Three bosons on a ring with a lattice of two wells

Three bosons (ħ = m = 1) move in the continuum on a ring of circumference 10, with −5 ≤ x ≤ 5, in the potential v(x) = −2 cos(πx/2.5). They have the Rydberg-dressed repulsion w(r) = 0.5/[1 + r⁶] along the chord r = (10/π)|sin(πΔx/10)|. E is the lowest level without flux. What does a flux Φ of half a quantum do?

Bounds, including those on one-particle levels, are rounded outwards (lower ones down, upper ones up). Gaps come from the printed numbers.

The lowest one-particle levels are:
Φ | orbital | free wavenumber | energy to first order in v | certified at least
0 | 1 | 0 | 0 + 0 | −1.166
0 | 2, 3 | ±(1/5)π | 0.197 + 0 ± 1.000 | −1.164, 0.359
0 | 4, 5 | ±(2/5)π | 0.790 + 0 ± 0 | 0.405, 1.477
½ | 1, 2 | ±(1/10)π | 0.049 + 0 ± 0 | −1.165, −1.165
Dropping w gives E ≥ −3 × 1.166 = −3.498.

A preliminary trial state gives E ≤ −3.1. Bazley's inequality w ≥ P[P(w + c)⁻¹P]⁻¹P − c holds for any projection P and shift c > 0. If P keeps the orbital products with energy under the cutoff −3.1 + 3c, all others stay at or above −3.1, and a finite matrix gives the bound. Projected singly, the pairs in the orbitals (1,1,1), even or odd under exchange, would trade means for harmonic means:
pair | number | ⟨w⟩ | 1/⟨1/(w + 0.3)⟩ − 0.3
(1,1) even | 3 | 0.196 | 0.109
First order is about −3.498 + 3 × 0.196 ≈ −2.910. The cutoff −2.2 keeps four states and gives −3.155. The best trial state's main configurations in the first eight orbitals have these uncertified weights.
orbitals | energy | in that matrix's lowest state | in the best trial state
(1,1,1) | −3 × 1.166 = −3.498 | 0.7527 | 0.7504
(1,2,2) | −1.166 − 2 × 1.164 = −3.494 | 0.2473 | 0.2467
(2,2,5) | −2 × 1.164 + 1.477 = −0.851 | left out | 0.0008
(1,1,5) | −2 × 1.166 + 1.477 = −0.855 | left out | 0.0008
(2,3,4) | −1.164 + 0.359 + 0.405 = −0.400 | left out | 0.0006
(1,4,4) | −1.166 + 2 × 0.405 = −0.356 | left out | 0.0003
(1,3,3) | −1.166 + 2 × 0.359 = −0.448 | left out | 0.0003
all others | – | under 0.0005 | 0.0001

Rayleigh–Ritz gives upper bounds, and gaps are relative to w's effect, 0.389.
c | cutoff | states | lower | upper | gap | time
0.3 | −2.2 | 4 | −3.155 | −3.101 | 14% | 20 ms
0.7 | −1 | 10 | −3.130 | −3.101 | 7.5% | 20 ms
1.5 | 1.4 | 43 | −3.1117 | −3.1088 | 0.75% | 30 ms
3 | 5.9 | 160 | −3.10981 | −3.10944 | 0.095% | 40 ms
5 | 11.9 | 401 | −3.10966 | −3.10945 | 0.054% | 90 ms
10 | 26.9 | 1269 | −3.109512 | −3.109494 | 0.0046% | 0.80 s
So −3.109512 ≤ E ≤ −3.109494. The trial state has ⟨Σw⟩ ≈ 0.376 and largest natural occupations 2.501, 0.496, 0.001, 0.001.

The same method encloses the other state.
state | bound without w | main orbitals and weight | lower | upper | minus E
lowest level at Φ = ½ | −3.495 | degenerate | −3.106617 | −3.106599 | [0.002877, 0.002913]
The flux raises the ground state by between 0.002877 and 0.002913.

Other repulsions give:
w | ground state at Φ = 0 | at Φ = ½ | shift
0.05/[1 + r⁶] | [−3.45512, −3.45510] | [−3.45313, −3.45312] | [0.00197, 0.00200]
0.125/[1 + r⁶] | [−3.39656, −3.39655] | [−3.39447, −3.39445] | [0.00208, 0.00211]
0.25/[1 + r⁶] | [−3.29981, −3.29978] | [−3.29751, −3.29745] | [0.00227, 0.00236]
0.75/[1 + r⁶] | [−2.92430, −2.92384] | [−2.92069, −2.92022] | [0.00315, 0.00408]